Delsarte–Yudin bounds for 66 pure states on ℂP⁷ with the long-range repulsion −√r

N = 66 pure states of a system with 8 levels act as classical particles. Unit vectors x and y have the distance r = √(1 − |⟨x,y⟩|²). The energy E sums −√r over all 2145 pairs, and E₀ is its minimum.

Bounds are rounded outwards (lower ones down, upper ones up). Gaps come from the printed bounds.

With t = |⟨x,y⟩|², a pair has f(t) = −(1 − t)^(1/4). The zonal polynomials of ℂP⁷ are P₁ = (8t − 1)/7, P₂ = (45t² − 18t + 1)/28, P₃ = (220t³ − 165t² + 30t − 1)/84, P₄ = (1001t⁴ − 1144t³ + 396t² − 44t + 1)/210, … By the addition theorem, each structure factor S_k = 1 + (1/33) Σ_pairs P_k(t) is a sum of squares. For h = Σ c_k P_k,
E = 2178 c₀ − 33 h(1) + Σ_pairs (f − h) + 33 Σ_(k≥1) c_k S_k,
so E₀ ≥ 2178 c₀ − 33 h(1) if h ≤ f and c₁, c₂, … ≥ 0.

Where should h touch f? The uniform moments are ⟨t^j⟩ = 1/8, 1/36, 1/120, … If S₁ to S_m vanished, a particle's 65 partners would have Σ t^j = 66⟨t^j⟩ − 1 = 29/4, 5/6, −9/20, … up to j = m. Rule m, the Gauss or Radau quadrature for these sums, puts w partners at each root t of a polynomial. As f's derivatives are nonnegative, its Hermite interpolant there is an h ≤ f. Each has c_k ≥ 0, and proves E₀ ≥ 33 Σ w f. The last column is the rule's own 1 + Σ w P_(m+1)(t), which no real configuration can make negative. All entries are calculated from the unrounded t and w.
m | polynomial | t (w) | f(t) | lower bound | S_(m+1)
1 | 260t − 29 | 0.112 (65) | −0.9709 | −2082.510 | −0.040
2 | t(87t − 10) | 0 (1.93), 0.115 (63.08) | −1.000, −0.9699 | −2082.4216 | 1.4
At m = 3, 15t² + 330t − 37 has a root outside (0, 1). Rule 2 has S₄ = 0.89, S₅ = 1.0, S₆ = 1.0, S₇ = 0.98, S₈ = 1.0, and nothing negative up to k = 14, so by duality those degrees add nothing.

For an explicit h of degree 2, round the nodes to 0, 0.1, 0.1 (doubled where h is tangent). Calculated unrounded and shown to 7 decimals, f's divided differences are
order 0: −1, −0.9740037, −0.9740037
order 1: 0.2599625, 0.2705566
order 2: 0.1059406
h = −1 + 0.2599625t + 0.1059406t(t − 0.1)
= −1 + 0.2493685t + 0.1059406t²
= −0.9658861 + 0.2552766 P₁ + 0.0659186 P₂.
Here f − h = t(t − 0.1)² f⁽³⁾(ξ)/6 ≥ 0, h(1) = −0.6446909 and E₀ ≥ −2082.426.

The best of 808 numerical descents has, numerically, 66 inequivalent sites, with t from 0.001 to 0.325. Its verified energy gives −2082.4216 ≤ E₀ ≤ −2082.3863. Random positions average −2071.03, so the correlation energy (the amount that the upper bound saves) is 11.36. Relative to the correlation energy, the gap is 1.1% at degree 1 and 0.31% at 2.

Of the remaining gap of 0.0353, Σ (f − h) supplies 28.7% (all shares are uncertified, and from unrounded values). Here the trial's pairs are assigned to the relaxed optimum's nearest shell in t:
r | partners, relaxed | partners, trial | share of gap
0.941 | 63.1 | 63.52 | 26.9%
1.000 | 1.93 | 1.48 | 1.8%
The S_k supply 71.3%. Forbidding P_k at degree 2 adds the last column to the relative gap. A 0 means zero within the solvers' tolerance.
k | c_k | relaxed S_k | trial S_k | share of gap | loss
1 | 0.256 | 0 | 1.8×10⁻⁵ | 0.4% | 551%
2 | 0.0672 | 0 | 0.011 | 70.9% | 0.77%

No slack term can exceed the gap, so a ground state has every r ≥ 0.53 (by interval bounds on the last f − h; the trial's least is 0.822) and S₁ ≤ 0.0353/(33c₁) ≤ 0.0042.